A wire network of seven cells at flux 1/3 per square

· · · 1 · ·
2 3 3 4 5 ·
· 6 5 5 5 5
7 7 · 5 5 ·

Equal digits mark the unit squares of one cell, and thin wires follow the cells' outlines. With f = 1/3 flux quanta per square, bound the lowest eigenvalue λ of (−i d/ds − a)², where a is the vector potential along a wire and junctions are Kirchhoff. In a superconductor, λ sets the Little–Parks shift of Tc.

Bounds are rounded outwards (lower ones down, upper ones up). Percentages come from the printed bounds.

From the picture's lower left corner, the junctions are at A(1, 3), B(3, 3), C(4, 3), D(1, 2), E(2, 2), F(3, 2), G(1, 1), H(2, 1). A ring of length P whose flux is δ from an integer costs at least (2πδ/P)². Share out each wire's kinetic energy among rings:

cells enclosed | wires | P | flux | level | share | share×level ≥
1 | BC BC′ | 4 | 1/3 | π²/36 | 1/4 | 0.0685
2 | AD AD′ | 4 | 1/3 | π²/36 | 1/4 | 0.0685
3 | AB AD BF DE EF | 6 | 2/3 | π²/81 | 1/4 | 0.0304
5 | CF CH EF EH | 14 | 7/3 | π²/441 | 1/4 | 0.0055
6 | DE DG EH GH | 4 | 1/3 | π²/36 | 1/4 | 0.0685
7 | GH GH′ | 6 | 2/3 | π²/81 | 1/4 | 0.0304
1, 4 | BC′ BF CF | 6 | 2/3 | π²/81 | 1/4 | 0.0304
4, 5 | BC BF CH EF EH | 14 | 8/3 | π²/441 | 1/2 | 0.0111
3, 4, 5, 6 | AB AD BC CH DG GH | 16 | 11/3 | π²/576 | 1/4 | 0.0042

No wire's shares may exceed 1 in all, and each wire collects share×level from every ring through it. The phase θ is for later.

wire | cells beside it | ℓ | θ = 2πf∫x dy | share used | cost per probability
AB | 3 | 2 | 0 | 1/2 | 0.0304 + 0.0042 = 0.0346
AD | 2, 3 | 1 | −2π/3 | 3/4 | 0.0685 + 0.0304 + 0.0042 = 0.1031
AD′ | 2 | 3 | 0 | 1/4 | 0.0685
BC | 1, 4 | 1 | 0 | 1 | 0.0685 + 0.0111 + 0.0042 = 0.0838
BC′ | 1 | 3 | −2π/3 | 1/2 | 0.0685 + 0.0304 = 0.0989
BF | 3, 4 | 1 | −2π | 1 | 0.0304 + 0.0304 + 0.0111 = 0.0719
CF | 4, 5 | 2 | −8π/3 | 1/2 | 0.0055 + 0.0304 = 0.0359
CH | 5 | 10 | −26π/3 | 1 | 0.0055 + 0.0111 + 0.0042 = 0.0208
DE | 3, 6 | 1 | 0 | 1/2 | 0.0304 + 0.0685 = 0.0989
DG | 6 | 1 | −2π/3 | 1/2 | 0.0685 + 0.0042 = 0.0727
EF | 3, 5 | 1 | 0 | 1 | 0.0304 + 0.0055 + 0.0111 = 0.0470
EH | 5, 6 | 1 | −4π/3 | 1 | 0.0055 + 0.0685 + 0.0111 = 0.0851
GH | 6, 7 | 1 | 0 | 3/4 | 0.0685 + 0.0304 + 0.0042 = 0.1031
GH′ | 7 | 5 | 4π/3 | 1/4 | 0.0304

The cheapest wire bounds the whole, so λ ≥ 0.0208, set by CH. From above, London's trial state has constant modulus. If its phase winds (0, 0, 1, 0, 3, 0, 1) times around the cells, its loop currents 2πj obey Kirchhoff's equations, with lengths as resistances and winding − flux as the source:

4j₁ − j₄ = −1/3
4j₂ − j₃ = −1/3
−j₂ + 6j₃ − j₄ − j₅ − j₆ = 1 − 2/3
−j₁ − j₃ + 4j₄ − 2j₅ = −1/3
−j₃ − 2j₄ + 14j₅ − j₆ = 3 − 7/3
−j₃ − j₅ + 4j₆ − j₇ = −1/3
−j₆ + 6j₇ = 1 − 2/3

Thus j ≈ (−0.10515, −0.07734, 0.02397, −0.08725, 0.03275, −0.05767, 0.04594), and Σj×(right side) ≈ 0.1543. Times 4π², over the total length 33, this gives λ ≤ 0.1846. The windings (0, 0, 1, 0, 2, 0, 1) give the next-lowest value, 0.2055.

Solving on each wire gives an exact count. The levels below k² number Σ⌊kℓ/π⌋ plus the negative pivots of the Hermitian matrix with diagonal Σ cot kℓ and off-diagonals −Σexp(iθ)/sin kℓ.

Here every kℓ is below π, so only the pivots count.

k | pivots, A to H | count
0.2709 | 6.21, 9.20, 2.88, 9.86, 9.39, 5.29, 5.72, 0.018 | 0
0.271 | 6.21, 9.20, 2.87, 9.86, 9.38, 5.28, 5.71, −0.0025 | 1

The count gives 0.073386 ≤ λ ≤ 0.073441. The rings reach 28% of that upper bound, and London's exceeds it by 151%.

The three methods at this and other fields:

flux f | rings' bound, best shares | λ | London's bound | windings
1/12 | 0.0198 | 0.0345 to 0.0346 | 0.0368 | (0, 0, 0, 0, 1, 0, 0)
1/6 | 0.0369 | 0.0635 to 0.0636 | 0.131 | (0, 0, 1, 0, 1, 0, 0)
1/4 | 0.0352 | 0.0681 to 0.0682 | 0.152 | (0, 0, 1, 0, 2, 0, 1)
1/3 | 0.0215 | 0.073386 to 0.073441 | 0.185 | (0, 0, 1, 0, 3, 0, 1)
5/12 | 0.0251 | 0.0694 to 0.0695 | 0.237 | (1, 0, 1, 0, 3, 0, 1)
1/2 | 0.0461 | 0.0702 to 0.0703 | 0.277 | (0, 0, 1, 1, 3, 1, 1)